Two equal rooms joined by two doors

The hard box 0 < x < 24, 0 < y < 12 has a thin hard wall at x = 12, open for 0 < y < 1 and 2 < y < 7. Bound the lowest levels of the continuum −∇².

Bounds, including those on the lowest level's shift, are rounded outwards (lower ones down, upper ones up). Gaps and the shift come from the printed numbers.

Without the wall, the first levels are 5π²/576 = 0.08567 and π²/72 = 0.13708. With the doors shut, the first is π²/72 = 0.13708. At energy E, the mode sin qy with q = mπ/12 has κ = √(q² − E), and with unit value at the wall and zero at both ends, its slope drops there by D = 2κ coth 12κ.

Weinstein's method lowers the levels by relaxing ψ = 0 on the wall to the single condition ∫gψ dy = 0. Take g = 2 on (1, 1.25), 2 on (1.25, 1.75), 7 on (1.75, 2), 12 on (7, 7.25) and 1 on (7.25, 12), so that G = ∫g sin qy dy = [2 cos(q) + 5 cos(7q/4) − 7 cos(2q) + 12 cos(7q) − 11 cos(29q/4) − cos(12q)]/q. At E = 0.117:

m | κ | D | G | G²/D ≤
1 | 0.22014i | −0.8061 | 6.815 | −57.61
2 | 0.39643 | 0.7930 | −2.654 | 8.89
3 | 0.7070 | 1.414 | 3.474 | 8.54
4 | 0.9898 | 1.980 | 5.117 | 13.23
5 | 1.2635 | 2.527 | 2.802 | 3.11
6 | 1.533 | 3.066 | −1.801 | 1.06
7 | 1.8004 | 3.601 | 2.661 | 1.97
8 | 2.0663 | 4.133 | 0.332 | 0.03
9 | 2.331 | 4.662 | −4.045 | 3.51
10 | 2.5956 | 5.191 | −2.826 | 1.54

The later terms add at most 13.58, for a total of at most −2.15. A negative total means that the constraint removes the one level below E, so λ₁ ≥ 0.117. From above, let ψ solve −∇²ψ = Eψ in each room. Across the doors it is piecewise linear, with 0 at the ends and 0 at 0.5, 3 at 2.5, 6 at 4.5 and 4 at 6.5. Its transform is F = [−6 sin(2q) + 9/2 sin(5q/2) + 5/2 sin(9q/2) + 7 sin(13q/2) − 8 sin(7q)]/q². At E = 0.121:

m | κ | D | F | F²D ≤
1 | 0.229044i | −1.1048 | 18.4105 | −374.4
2 | 0.39135 | 0.7828 | 11.331 | 100.6
3 | 0.7042 | 1.408 | −5.852 | 48.3
4 | 0.9877 | 1.975 | −8.092 | 129.4
5 | 1.262 | 2.524 | −0.619 | 1.0
6 | 1.532 | 3.064 | 0.663 | 1.4
7 | 1.7993 | 3.599 | −1.633 | 9.6
8 | 2.0653 | 4.131 | 0.099 | 0.1
9 | 2.3304 | 4.661 | 1.856 | 16.1
10 | 2.595 | 5.190 | 0.267 | 0.4

The later terms add at most 59.1, for a total of at most −8.4. This has the sign of ∫|∇ψ|² − Eψ², so λ₁ ≤ 0.121. With several functions of each kind the sums become matrices, whose negative eigenvalues count the levels. The first row below starts afresh, with a constant g on each piece of wall and a single hat function in each door, and later rows subdivide these, most finely near the wall's tips. Levels that the first row already fixes to within 0.05% are left out.

functions g, ψ | λ₁ | λ₃ | λ₄ | λ₁'s gap/shift | time
2, 2 | 0.112 to 0.125 | 0.253 to 0.284 | 0.3378 to 0.3427 | 75% | 0.1 s
8, 7 | 0.1191 to 0.1204 | 0.2681 to 0.2717 | 0.3398 to 0.3406 | 7.5% | 0.1 s
16, 16 | 0.11956 to 0.11982 | 0.2691 to 0.2700 | 0.3401 to 0.3403 | 1.5% | 0.2 s
34, 35 | 0.119666 to 0.119695 | 0.2694 to 0.2696 | 0.3401 to 0.3403 | 0.17% | 0.4 s

The shift of λ₁ from the shut room is 0.01738 to 0.01742, and the table divides by the first. This shift is also the splitting from the lowest odd state, since that ignores the doors.